Two electrons on a 4-sphere, between two solvable couplings

Two electrons on the surface of a 4-sphere in ℝ⁵ have H = −½(∇₁² + ∇₂²) + V, with V = 30/r along the chord r, for unit radius. For a radius of 30 bohr the energy is E/900 hartree. E is the lowest level of symmetry ¹Fᵉ, whose states are functions of r times (ζ₁z₂ − ζ₂z₁)(ζ₁² − ζ₂²), with ζ = x + iy.

Bounds are rounded outwards (lower ones down, upper ones up), and λ's fraction of the way between the solvable couplings is rounded down. Relative errors come from the printed numbers.

Write the state as f(r) times the free state with orbital momenta 1 and 3. On f, H = 11 + K + V, and means ⟨…⟩ have the weight r⁷(4 − r²)³ on [0, 2]. Here Krᵏ = ¼k(k + 14) rᵏ − k(k + 6) rᵏ⁻². With V = λ/r and ε = E − 11, f = Σcₖrᵏ needs k(k + 6)cₖ = λcₖ₋₁ + [¼(k − 2)(k + 12) − ε]cₖ₋₂, with c₀ = 1.

To end at degree 4 the series needs ε = 18, and then c₁ = (1/7)λ, c₂ = −9/8 + (1/112)λ², c₃ = −(59/504)λ + (1/3024)λ³, c₄ = 9/32 − (13/2520)λ² + (1/120960)λ⁴ and c₅ = (43/2640)λ − (139/1108800)λ³ + (1/6652800)λ⁵. The largest zero of c₅, λ² = 417 + √65529, λ ≈ 25.94198, gives the nodeless ground state f ≈ 1 + 3.706r + 4.884r² + 2.736r³ + 0.5538r⁴.

To end at degree 5 the series needs ε = 95/4, and then c₁ = (1/7)λ, c₂ = −95/64 + (1/112)λ², c₃ = −(1945/12096)λ + (1/3024)λ³, c₄ = 1197/2048 − (1823/241920)λ² + (1/120960)λ⁴, c₅ = (910873/21288960)λ − (901/4435200)λ³ + (1/6652800)λ⁵ and c₆ = −3059/65536 + (1833311/1532805120)λ² − (953/273715200)λ⁴ + (1/479001600)λ⁶. The largest zero of c₆, λ ≈ 34.77466, gives likewise f ≈ 1 + 4.968r + 9.313r² + 8.314r³ + 3.561r⁴ + 0.5889r⁵.

ε(λ) is concave, being a minimum of linear functions, and λ = 30 lies at least 0.45943 of the way from 25.94198 to 34.77466, so ε ≥ 18 + 0.45943 × 23/4 ≥ 20.641. The two exact states, used as trial states, give the tangents 18 + 4.05802 × 0.658572 ≤ 20.673 and 95/4 − 4.77466 × 0.644069 ≤ 20.675, whose slopes are their means of 1/r.

At λ = 30 itself, take ε = 20.58, the best from a scan, and stop at degree 5, working with exact coefficients and rounding only for display:
f ≈ 1 + (30/7)r + 6.7495r² + 4.8280r³ + 1.4983r⁴ + 0.12991r⁵
(K + V − 20.58)f ≈ 0.03184r⁴ + 0.4118r⁵.
Both are positive, so Barta gives ε ≥ 20.58.
With 21.16 and degree 4:
f ≈ 1 + (30/7)r + 6.7132r² + 4.6956r³ + 1.3131r⁴
(K + V − 21.16)f ≈ −0.09793r³ − 4.149r⁴.
Their signs differ everywhere, so the mean energy is lower and ε ≤ 21.16.

⟨Krᵏ⟩ = 0 and ⟨r⟩ = 1792/1287 give ⟨r²⟩ = 2, ⟨r³⟩ = 7168/2431, ⟨r⁴⟩ = 40/9, ⟨r⁵⟩ = 28672/4199, ⟨r⁶⟩ = 32/3, ⟨r⁷⟩ = 16384/969 and ⟨r⁸⟩ = 896/33, and so on. So Barta's unrounded f has ⟨f²⟩ ≈ 2073.8, mean 20.58 + 0.07770784 and variance 0.0004538. The series ends at degree 6 with one change of sign at λ ≈ 28.91, where the second level is therefore at least 30, and it rises with λ, so Temple subtracts 0.0004538/(30 − 20.65770784).

Against the estimate ε ≈ 20.65766305 from 14 powers:
method | ε | relative error
chord | ≥ 20.641 | 0.081%
series of degree 5 | ≥ 20.58 | 0.38%
Temple | ≥ 20.6576592 | 1.9×10⁻⁵%
better tangent | ≤ 20.673 | 0.074%
series of degree 4 | ≤ 21.16 | 2.4%
mean of Barta's f | ≤ 20.657708 | 0.00022%
Hence 31.6576592 ≤ E ≤ 31.657708.